Temple and Schur bounds for V₅ as a 5-site fragment of the triangular lattice

Sites 1, 2, 3 are V⁴⁺ (s = 1/2); sites 4, 5 are V³⁺ (s = 1). H = Σ J Sᵢ·Sⱼ over 5 bonds (model values, cm⁻¹):
J = 60 on 2–5, 3–4
J = 50 on 1–3, 1–4
J = 10 on 4–5
Bound E(S), the lowest energy of total spin S, and find the ground state's spin.

Bounds are rounded outwards (lower ones down, upper ones up), and the squared elements w and the terms of Schur's sum are rounded up. Errors and differences come from the printed numbers.

With S(…) summing spins, H is H₀ = 60 S₃·S₄ + 50 S₁·S(3,4) + 60 S₂·S₅ plus V = 10 S₄·S₅. If S(3,4), S(1,3,4) and S(2,5) have spins a, b and c, H₀ has Kambe's levels ε = 5 a(a+1) + 25 b(b+1) + 30 c(c+1) − 183.75. Also 10 S₄·S₅ ≥ −10×1×(1 + 1) = −20.

By Weyl, a sector's nth level is at least its nth ε − 20; ρ is this bound for n = 2. Its first Kambe state has ⟨H⟩ = η ≥ E, where each bond of V adds J × projection factors × the dot product of the groups it joins. V's squared elements w to other states follow from 6j symbols, and only nonzero ones are listed. Temple gives E ≥ η − Σw/(ρ − η) if η < ρ. The Schur complement gives E ≥ L if L < ρ and Σ w/(ε − 20 − L) ≤ η − L.

S = 1/2, 6 multiplets: (a, b, c) = (1/2, 0, 1/2) at ε = −157.5, (1/2, 1, 1/2) at −107.5, (3/2, 1, 1/2) at −92.5, (1/2, 1, 3/2) at −17.5, …
  η = −157.5 + 0 = −157.5, and ρ = −127.5.
  To (1/2, 1, 1/2) at −107.5: w = 10²×16/27 < 59.26
  To (3/2, 1, 1/2) at −92.5: w = 10²×8/27 < 29.63
  To (1/2, 1, 3/2) at −17.5: w = 10²×8/27 < 29.63
  To (3/2, 1, 3/2) at −2.5: w = 10²×4/27 < 14.82
  Temple: E ≥ −157.5 − 133.34/30 ≥ −161.95.
  Schur: L = −160.28 works, as 59.26/32.78 + 29.63/47.78 + 29.63/122.78 + 14.82/137.78 ≤ 1.808 + 0.621 + 0.242 + 0.108 = 2.779 ≤ 2.78.

S = 3/2, 7 multiplets: (a, b, c) = (1/2, 1, 1/2) at ε = −107.5, (3/2, 1, 1/2) at −92.5, (1/2, 0, 3/2) at −67.5, (1/2, 1, 3/2) at −17.5, …
  η = −107.5 + 10×(2/3)×(4/3)×(1/2) = −1855/18, between −103.056 and −103.055, and ρ = −112.5.
  To (3/2, 1, 1/2) at −92.5: w = 10²×2/81 < 2.47
  To (1/2, 0, 3/2) at −67.5: w = 10²×4/27 < 14.82
  To (1/2, 1, 3/2) at −17.5: w = 10²×20/81 < 24.7
  To (3/2, 1, 3/2) at −2.5: w = 10²×5/162 < 3.087
  To (3/2, 2, 1/2) at 7.5: w = 10²×10/27 < 37.04
  To (3/2, 2, 3/2) at 97.5: w = 10²×5/54 < 9.26
  Temple fails, as η ≥ ρ.
  Schur: L = −112.8 works, as 2.47/0.3 + 14.82/25.3 + 24.7/75.3 + 3.087/90.3 + 37.04/100.3 + 9.26/190.3 ≤ 8.234 + 0.586 + 0.329 + 0.035 + 0.37 + 0.049 = 9.603 ≤ 9.744.

Diagonalization certifies −159.58429 ≤ E(1/2) ≤ −159.58428. Errors from that upper end, relative to η − E ≈ −157.5 + 159.58428 = 2.08428, with Schur and Ritz keeping the lowest Kambe states exactly:
  Weyl: ≥ −177.5 (860%)
  Temple: ≥ −161.95 (114%)
  1 state: ≥ −160.28 (33%), ≤ −157.5 (100%)
  2 states: ≥ −159.70 (5.6%), ≤ −158.89 (33%)
  3 states: ≥ −159.608 (1.1%), ≤ −159.30 (14%)
  5 states: ≥ −159.58440 (<0.01%), ≤ −159.5788 (0.26%)

For other spins Weyl gives E(5/2) ≥ −37.5 from (1/2, 1, 3/2), E(7/2) ≥ 77.5 from (3/2, 2, 3/2). So S = 1/2 is lowest, by between −112.8 + 159.58428 = 46.78428 and −103.055 + 159.58429 = 56.52929 cm⁻¹.